3-state Potts model on the fcc lattice, with J₁, J₂, J₃, J₄ and J₆

The infinite fcc lattice consists of the integer points (x, y, z) with x + y + z even, with metric R² = x² + y² + z². Each site has one of 3 colours s, and H = Σ J δ(sᵢ, sⱼ), counting each pair once, with couplings labelled by symmetry class.

class | R² | example | pairs per site
1 | 2 | (0,0,0) to (1,1,0) | 6
2 | 4 | (0,0,0) to (2,0,0) | 3
3 | 6 | (0,0,0) to (2,1,1) | 12
4 | 8 | (0,0,0) to (2,2,0) | 6
6 | 12 | (0,0,0) to (2,2,2) | 4

Bound the ground-state energy per site, E₀, for (J₁, J₂, J₃, J₄, J₆) = (6, −2, 1, 1, 1), (6, 1, 1, −2, 1) and (20, −5, 1, 5, 1).

With spatial averages P = ⟨δ(sᵢ, sⱼ)⟩, the energy per site is E = 6J₁P₁ + 3J₂P₂ + 12J₃P₃ + 6J₄P₄ + 4J₆P₆. An inequality that holds in every state of a small cluster can be averaged over all the cluster's symmetry images. That makes it a linear constraint on these moments in any configuration, periodic or not. Below, a, b, c, … are the values on a cluster's sites, in order, and brackets give the classes of their pairs. Each step adds a constraint that the last optimum violates, and minimizes E again. The steps were picked from a wider search, with the final certificate known.

For (6, −2, 1, 1, 1), E = 36P₁ − 6P₂ + 12P₃ + 6P₄ + 4P₆. Term by term, E ≥ −6 at the moments (P₁, P₂, P₃, P₄, P₆) = (0, 1, 0, 0, 0).
On the right triangle a (0,0,0), b (2,0,0), c (0,2,0) [ab, ac in class 2; bc in 4], weights −1, 1, 1 give ⟨Σ N²⟩ = 3 − 4P₂ + 2P₄ ≥ 1, or L₁ = 1 − 2P₂ + P₄ ≥ 0. Here N is the total weight of the sites of one colour, and 3 integers with a given sum have the least Σ N² when as equal as possible. It was −1 at the last optimum; now linear programming gives E ≥ −3 at (0, 1/2, 0, 0, 0).
On the regular tetrahedron a (0,0,0), b (1,1,0), c (1,0,1), d (0,1,1) [all pairs in class 1], unit weights give ⟨Σ N²⟩ = 4 + 12P₁ ≥ 4+1+1, or L₂ = −1 + 6P₁ ≥ 0. It was −1; now E ≥ 3 at (1/6, 1/2, 0, 0, 0).
On the tetrahedron a (0,0,0), b (1,1,0), c (1,0,1), d (2,2,2) [ab, ac, bc in 1; bd, cd in 3; ad in 6], unit weights give ⟨Σ N²⟩ = 4 + 6P₁ + 4P₃ + 2P₆ ≥ 4+1+1, or L₃ = −1 + 3P₁ + 2P₃ + P₆ ≥ 0. It was −1/2; now E ≥ 5 at (1/6, 1/2, 0, 0, 1/2).
On the tetrahedron a (0,0,0), b (2,0,0), c (0,2,0), d (0,0,2) [ab, ac, ad in 2; bc, bd, cd in 4], weights −1, 1, 1, 1 give ⟨Σ N²⟩ = 4 − 6P₂ + 6P₄ ≥ 1+1, or L₄ = 1 − 3P₂ + 3P₄ ≥ 0. It was −1/2; now E ≥ 6 at (1/6, 2/3, 0, 1/3, 1/2).
On the tetrahedron a (0,−1,−1), b (2,0,0), c (1,1,0), d (1,0,1) [bc, bd, cd in 1; ab, ac, ad in 3], unit weights give ⟨Σ N²⟩ = 4 + 6P₁ + 6P₃ ≥ 4+1+1, or L₅ = −1 + 3P₁ + 3P₃ ≥ 0. It was −1/2; now E ≥ 20/3 at (1/6, 2/3, 1/6, 1/3, 1/6).
On a (0,0,0), b (1,1,0), c (1,0,1), d (0,1,1), e (2,2,2) [ab, ac, ad, bc, bd, cd in 1; be, ce, de in 3; ae in 6], unit weights give ⟨Σ N²⟩ = 5 + 12P₁ + 6P₃ + 2P₆ ≥ 4+4+1, or L₆ = −2 + 6P₁ + 3P₃ + P₆ ≥ 0. It was −1/3; now E ≥ 8 at (1/6, 2/3, 1/6, 1/3, 1/2).
The certificate is E − 8 = 2L₂ + 2L₄ + 4L₆, in which no term is negative. From above, a search of periodic cells suggests colour 1 where 3x + z ≡ 0, 1 mod 6; colour 2 for 2, 3; otherwise colour 3 (6-site cell). Per cell 6 of 36, 12 of 18, 24 of 72, 12 of 36 and 0 of 24 pairs are alike, and the moments are (1/6, 2/3, 1/3, 1/3, 0), so E₀ = 8.
Relative to the ordering energy (a uniformly random configuration’s energy minus this one’s), 52/3 − 8 = 28/3, the gap went 150%, 118%, 54%, 32%, 21%, 14%, 0, and dropping one constraint reopens it to 21% (L₂), 11% (L₄) or 14% (L₆). The simpler choice of colour 1 where z ≡ 0 mod 3; colour 2 for 1; otherwise colour 3 (3-site cell) has moments (1/3, 2/3, 0, 1/3, 0), so the certificate's nonzero term is L₂ = 1, and it lies 2·1 = 2 above the lower bound.

For (6, 1, 1, −2, 1), E = 36P₁ + 3P₂ + 12P₃ − 12P₄ + 4P₆. With L₁ to L₆, E ≥ −2 at (1/6, 0, 1/6, 1, 1/2).
On the square a (1,−1,0), b (0,0,0), c (2,0,0), d (1,1,0) [ab, ac, bd, cd in 1; ad, bc in 2], unit weights give ⟨Σ N²⟩ = 4 + 8P₁ + 4P₂ ≥ 4+1+1, or L₇ = −1 + 4P₁ + 2P₂ ≥ 0. It was −1/3; now E ≥ −3/2 at (1/6, 1/6, 1/6, 1, 1/2).
On a (0,0,0), b (2,0,0), c (1,1,0), d (1,0,1), e (0,1,1) [ac, ad, ae, bc, bd, cd, ce, de in 1; ab in 2; be in 3], unit weights give ⟨Σ N²⟩ = 5 + 16P₁ + 2P₂ + 2P₃ ≥ 4+4+1, or L₈ = −2 + 8P₁ + P₂ + P₃ ≥ 0. It was −1/3; now E ≥ −5/4 at (5/24, 1/12, 1/4, 1, 0).
On (0,0,0), (2,2,0), (0,0,2) [ac in 2; ab in 4; bc in 6], weights −1, 1, 1 give ⟨Σ N²⟩ = 3 − 2P₂ − 2P₄ + 2P₆ ≥ 1, or L₉ = 1 − P₂ − P₄ + P₆ ≥ 0. It was −1/12; now E ≥ −17/14 at (3/14, 1/14, 3/14, 1, 1/14).
On a (1,−1,0), b (0,0,0), c (2,0,0), d (1,1,0), e (1,0,1) [ab, ac, ae, bd, be, cd, ce, de in 1; ad, bc in 2], unit weights give ⟨Σ N²⟩ = 5 + 16P₁ + 4P₂ ≥ 4+4+1, or L₁₀ = −1 + 4P₁ + P₂ ≥ 0. It was −1/14; now E ≥ −1 at (1/5, 1/5, 1/5, 1, 1/5).
On a (0,−1,−1), b (1,0,−1), c (1,−1,0), d (0,0,0), e (2,0,0), f (1,1,0), g (1,0,1), k (2,1,1) [ab, ac, ad, bc, bd, be, bf, cd, ce, cg, df, dg, ef, eg, ek, fg, fk, gk in 1; bg, cf, de in 2; ae, af, ag, bk, ck, dk in 3; ak in 6], unit weights give ⟨Σ N²⟩ = 8 + 36P₁ + 6P₂ + 12P₃ + 2P₆ ≥ 9+9+4, or L₁₁ = −7 + 18P₁ + 3P₂ + 6P₃ + P₆ ≥ 0. It was −7/5; now E ≥ 5/4 at (1/6, 3/4, 1/6, 1, 3/4).
The certificate is E − 5/4 = (1/2)L₂ + (1/2)L₅ + (9/4)L₉ + (7/4)L₁₁ + (39/4)(1 − P₄). Take colour 1 at (0,0,0), (0,0,2); colour 2 at (1,1,0), (1,0,1), (1,0,3); otherwise colour 3, with periods (2,2,0), (2,0,2), (0,2,2) (8-site cell). Per cell 8 of 48, 18 of 24, 16 of 96, 48 of 48 and 24 of 32 pairs are alike, which matches the optimum, so E₀ = 5/4.
Relative to the ordering energy, 43/3 − 5/4 = 157/12, the gap went 25%, 21%, 19%, 19%, 17%, 0, and dropping one constraint reopens it to 1.4% (L₂), 1.9% (L₅), 9.6% (L₉) or 17% (L₁₁). For general couplings the multipliers are (2J₁ − 3J₂ − 4J₃ − 4J₆)/2 on L₂, (8J₃ − 3J₂ − 4J₆)/2 on L₅, (12J₆ − 3J₂)/4 on L₉, (3J₂ + 4J₆)/4 on L₁₁ and (3J₂ − 24J₄ − 12J₆)/4 on (1 − P₄). Varying J₃ alone, the proof holds for 7/8 ≤ J₃ ≤ 5/4.

For (20, −5, 1, 5, 1), E = 120P₁ − 15P₂ + 12P₃ + 30P₄ + 4P₆. With L₁ to L₁₁, E ≥ 21 at (1/6, 1/3, 1/2, 0, 0).
On the regular tetrahedron a (0,0,0), b (2,2,0), c (2,0,2), d (0,2,2) [all pairs in class 4], unit weights give ⟨Σ N²⟩ = 4 + 12P₄ ≥ 4+1+1, or L₁₂ = −1 + 6P₄ ≥ 0. It was −1; now E ≥ 45/2 at (1/6, 1/2, 5/12, 1/6, 0).
On a (0,0,0), b (1,1,0), c (2,2,0), d (1,0,1), e (0,1,1), f (2,1,1), g (1,2,1), k (2,0,2), l (1,1,2), m (0,2,2) [ab, ad, ae, bc, bd, be, bf, bg, cf, cg, de, df, dk, dl, eg, el, em, fg, fk, fl, gl, gm, kl, lm in 1; bl, dg, ef in 2; af, ag, al, bk, bm, cd, ce, cl, dm, ek, fm, gk in 3; ac, ak, am, ck, cm, km in 4], unit weights give ⟨Σ N²⟩ = 10 + 48P₁ + 6P₂ + 24P₃ + 12P₄ ≥ 16+9+9, or L₁₃ = −4 + 8P₁ + P₂ + 4P₃ + 2P₄ ≥ 0. It was −1/6; now E ≥ 23 at (1/6, 1/2, 11/24, 1/6, 0).
The certificate is E − 23 = 16L₂ + 6L₄ + L₁₂ + 3L₁₃ + 4P₆. Take colour 1 where 3x − z ≡ 0, 2, 5, 7 mod 12; colour 2 for 4, 6, 9, 11; otherwise colour 3 (12-site cell). Per cell 12 of 72, 18 of 36, 66 of 144, 12 of 72 and 0 of 48 pairs are alike, which matches the optimum, so E₀ = 23.
Relative to the ordering energy, 151/3 − 23 = 82/3, the gap went 7.3%, 1.8%, 0, and dropping one constraint reopens it to 18% (L₂), 5.5% (L₄), 3.7% (L₁₂) or 1.8% (L₁₃). As P₃ = 11/24 − (1/3)L₂ + (1/12)L₄ − (1/8)L₁₂ + (1/4)L₁₃, any configuration within ε of E₀ has 11/24 − (1/8)ε ≤ P₃ ≤ 11/24 + (1/12)ε.

The searches whose results were kept took 0.07 s, with candidate clusters and inequalities already listed.